A Landau-level droplet of six bosons at L = 17 with Coulomb repulsion: bounds from smaller clusters

Six bosons in the plane are restricted to one Landau level, with orbitals of angular momentum 0, 1, 2, … and total angular momentum L = 17, which leaves 163 states. A pair of relative angular momentum m (even) has the energy V_m = (2m − 1)!!/(2m)!!, which is 1/r in the lowest level, scaled. Bound the least interaction energy E.

Bounds are rounded outwards (lower ones down, upper ones up), the certificate's constant down, and the first term of each S(x) up. Gaps come from the printed numbers.

The energy is Σ V_m n_m, where n_m ≥ 0 is the mean number of pairs with that m, so conditions on the n_m bound it from below. The m of the 15 pairs sum to 6/2 times the part of L that isn't in the centre of mass, so Σ m n_m ≤ 6·17/2 = 51, a mean m ≤ 17/5. The optimum, on the convex hull of V_m, is n₂ = 4.5 and n₄ = 10.5, with V₂ = 3/8 and V₄ = 35/128, so E ≥ 4.5·(3/8) + 10.5·(35/128) → 4.55.

The guiding-centre structure factor at wave number √x is a mean square. Averaged over directions, that says S(x) = 3 exp(x/2) + Σ n_m L_m(x) ≥ 0, with Laguerre's L_m. With the first term rounded up, that optimum has S(1) ≈ 4.95 + 4.5·(−0.500) + 10.5·(−0.625) ≈ −3.9. Imposing it at 19 points up to x = 5 gives 5.18, at n₀ ≈ 0.475, n₂ ≈ 9.91, n₆ ≈ 2.88 and n₈ ≈ 1.74 (rounded afterwards). The rounded certificate is V_m ≥ 0.705 − 0.0754 m + 0.117 L_m(1) + 0.178 L_m(1.2) for m = 0, 2, …, 16, so E ≥ 15·0.705 − 0.0754·51 − 0.117·4.95 − 0.178·5.47 ≥ 5.17. The unrounded certificate, which isn't printed, proves the stronger 5.18.

Clusters give another bound. Let e_k(M) be the least energy of k particles with angular momentum M. Any k of the six have the same energy per pair as the whole, and a mean internal M ≤ 17(k − 1)/5, so the lower convex hull of e_k over all M ≤ 17 bounds that energy. Only M near the mean are listed, but the hull also takes in the others, bounded by diagonalization or by the hull for k − 1.
k = 3, mean M ≤ 34/5: for M = 2 to 11, e₃ ≥ 2.0625, 1.5937, 1.5937, 1.5395, 0.9897, 0.9897, 0.9259, 0.8102, 0.8102, 0.7854. The hull rests on M = 6 and 9, so E ≥ (15/3)·[(11/15)·0.9897 + (4/15)·0.8102] ≥ 4.70.
k = 4, mean M ≤ 51/5: for M = 6 to 15, e₄ ≥ 2.9901, 2.8753, 2.4446, 2.4446, 2.3707, 2.3125, 1.8092, 1.8092, 1.7522, 1.672. The hull rests on M = 8 and 12, so E ≥ (15/6)·[(9/20)·2.4446 + (11/20)·1.8092] ≥ 5.23.
k = 5, mean M ≤ 68/5: for M = 9 to 17, e₅ ≥ 4.8664, 4.5121, 4.5121, 4.048, 4.0299, 3.8939, 3.4908, 3.4728, 3.4164. The hull rests on M = 12 and 15, so E ≥ (15/10)·[(7/15)·4.048 + (8/15)·3.4908] ≥ 5.62.

From above, the best single configuration, in the orbitals 0² 3³ 8¹ (exponents are occupations), has n₀, n₂, …, n₁₄ ≈ 3.94, 5.93, 2.37, 1.58, 0.09, 1.10, 0, 0 and, from all its unrounded n_m, E ≤ 7.38. Diagonalization gives 2.18, 6.12, 2.93, 1.85, 1.63, 0.26, 0.02, 0.003 and E ≤ 6.07.
bound | largest matrix | E ≥ | gap/6.07 | time
pairs | 1 | 4.55 | 25% | –
pairs and S(x) | 1 | 5.18 | 15% | 3 ms
k = 3 | 16 | 4.70 | 23% | 10 ms
k = 4 | 54 | 5.23 | 14% | 10 ms
k = 5 | 119 | 5.62 | 7.4% | 20 ms

For L = 14 to 19, the best of these methods, rerun at each L, put E in [6.35, 6.64], [6.07, 6.26], [5.84, 6.17], [5.62, 6.07], [5.40, 5.74], [5.21, 5.73]. So it falls strictly on reaching L = 15, where the lowest state can't be a centre-of-mass excitation.